24 particles with the Coulomb repulsion 1/r in a periodic 2D cell

24 identical classical particles lie in a periodic cell of area 24, which is a 1 : 3 rectangle. They and their images interact by v(r) = 1/r, in a uniform neutralizing background. Enclose e₀, the least value of the energy per particle e.

Bounds, including those on the frustration, are rounded outwards (lower ones down, upper ones up). Gaps come from the printed bounds.

The edges are 2.828, 8.485, and the wave exp(2πik·x) with indices (n₁ n₂) has k² = q/72, where q = 9n₁² + n₂². Take Ewald's split v = s + w with s = erfc(√π r)/r, and let a hat denote the Fourier transform. Then e = b + ½ Σ s(r) + ½ Σ m ŵ(k). The first sum is over a particle's partners and images, averaged over particles, and the second over k ≠ 0, with m = |Σ exp(2πik·x)|²/576. The constant is b = [−ŝ(0) − w(0)]/2 = −2. Both sums are nonnegative, and a particle's own images give 4.75×10⁻¹³, so e₀ ≥ −2.0000.

A Bravais lattice fits if its reciprocal basis has integer indices with determinant ±24. The best found are:
basis | q | first three r (partners) | ½ Σ s | ½ Σ m ŵ | e, at most
(2 −6) (1 9) | 72, 90 | 1 (2), 1.118 (4), 1.803 (4) | 0.02127 | 0.02127 | −1.95746
(1 8) (3 0) | 73, 81 | 1.007 (2), 1.061 (2), 1.179 (2) | 0.021594 | 0.021594 | −1.95681
(2 6) (2 −6) | 72, 72 | 1 (4), 1.414 (4), 2 (4) | 0.024934 | 0.024934 | −1.95013
(0 8) (3 4) | 64, 97 | 0.943 (2), 1.161 (4), 1.768 (4) | 0.0255 | 0.0255 | −1.9490
None of 304 numerical descents beats the first.

Following Delsarte and Yudin, move a function g(x) = Σ g_k cos(2πk·x)/24 from the first sum to the second. Both stay nonnegative if g lies below s summed over images and g_k ≥ −ŵ(k), and the bound rises by [g₀ − g(0)]/2. Linear programs find g, and Taylor bounds on boxes prove the inequality. Gaps are relative to the 0.0425 between b and the upper bound. Unused waves have g_k = 0, so their ½ Σ m ŵ is dropped, which is listed for the best trial on the same scale. The relaxed (dual) optimum can give an unused wave an impossible m ≤ −0.002, and the first with k² < 5.5 is named.
q up to | waves | lower bound | gap | dropped | violated | seconds
18 | 22 | −1.9965 | 92% | 50% | m(0 5) = −0.11 | 0.2
45 | 52 | −1.9837 | 62% | 50% | m(0 7) = −0.57 | 0.2
73 | 76 | −1.9801 | 53% | 21% | m(3 4) = −0.019 | 0.5
160 | 172 | −1.96030 | 6.7% | under 0.1% | m(3 9) = −0.22 | 0.4
241 | 256 | −1.95989 | 5.7% | under 0.1% | m(3 13) = −0.025 | 1.1
361 | 382 | −1.95987 | 5.7% | under 0.1% | m(5 12) = −0.069 | 0.5
So −1.95987 ≤ e₀ ≤ −1.95746.

Some waves of the best certificate, with m averaged over those related by symmetry (uncertified; 0 means zero within the solvers' tolerance):
indices | number | q | k | ŵ | ŵ + g_k | m, relaxed | m, trial
(0 1) | 2 | 1 | 0.118 | 6.51 | 6.53 | 0 | 0
(0 2) | 2 | 4 | 0.236 | 2.35 | 2.36 | 0 | 0
(0 3) | 2 | 9 | 0.354 | 1.06 | 1.06 | 0 | 0
(2 4) | 4 | 52 | 0.850 | 0.0390 | 0.0145 | 0 | 0
(1 7) | 4 | 58 | 0.898 | 0.0273 | 0.00792 | 0 | 0
(2 5) | 4 | 61 | 0.920 | 0.0229 | 0.0039 | 0 | 0
(0 8) | 2 | 64 | 0.943 | 0.0192 | 0.0028 | 0 | 0
(2 6) | 4 | 72 | 1.000 | 0.0122 | 0 | 0.034 | 0.50
(1 8) | 4 | 73 | 1.007 | 0.0115 | 0 | 0.20 | 0
(0 9) | 2 | 81 | 1.061 | 0.00740 | 0 | 0.0087 | 0
(3 0) | 2 | 81 | 1.061 | 0.00740 | 3.1×10⁻⁵ | 0 | 0
(3 1) | 4 | 82 | 1.067 | 0.00700 | 0 | 0.19 | 0
(2 7) | 4 | 85 | 1.087 | 0.00594 | 0 | 0.47 | 0
(3 2) | 4 | 85 | 1.087 | 0.00594 | 0 | 0.31 | 0
(1 9) | 4 | 90 | 1.118 | 0.00454 | 0 | 0.31 | 0.50
(3 3) | 4 | 90 | 1.118 | 0.00454 | 0.00019 | 0 | 0.50
(3 4) | 4 | 97 | 1.161 | 0.00312 | 0.00073 | 0 | 0
(0 10) | 2 | 100 | 1.179 | 0.00266 | 0.0023 | 0 | 0
(2 8) | 4 | 100 | 1.179 | 0.00266 | 0.00094 | 0 | 0
(3 5) | 4 | 106 | 1.213 | 0.00194 | 0.0016 | 0 | 0
Over all waves, and from unrounded values, the trial's ½ Σ (ŵ + g_k) m is 10% of the gap, with 8% from (3 3), and its pairs' s − g is the rest.

The infinite triangular crystal has e = −1.960516. This cell provably frustrates it, by between 0.00064 and 0.0031 per particle.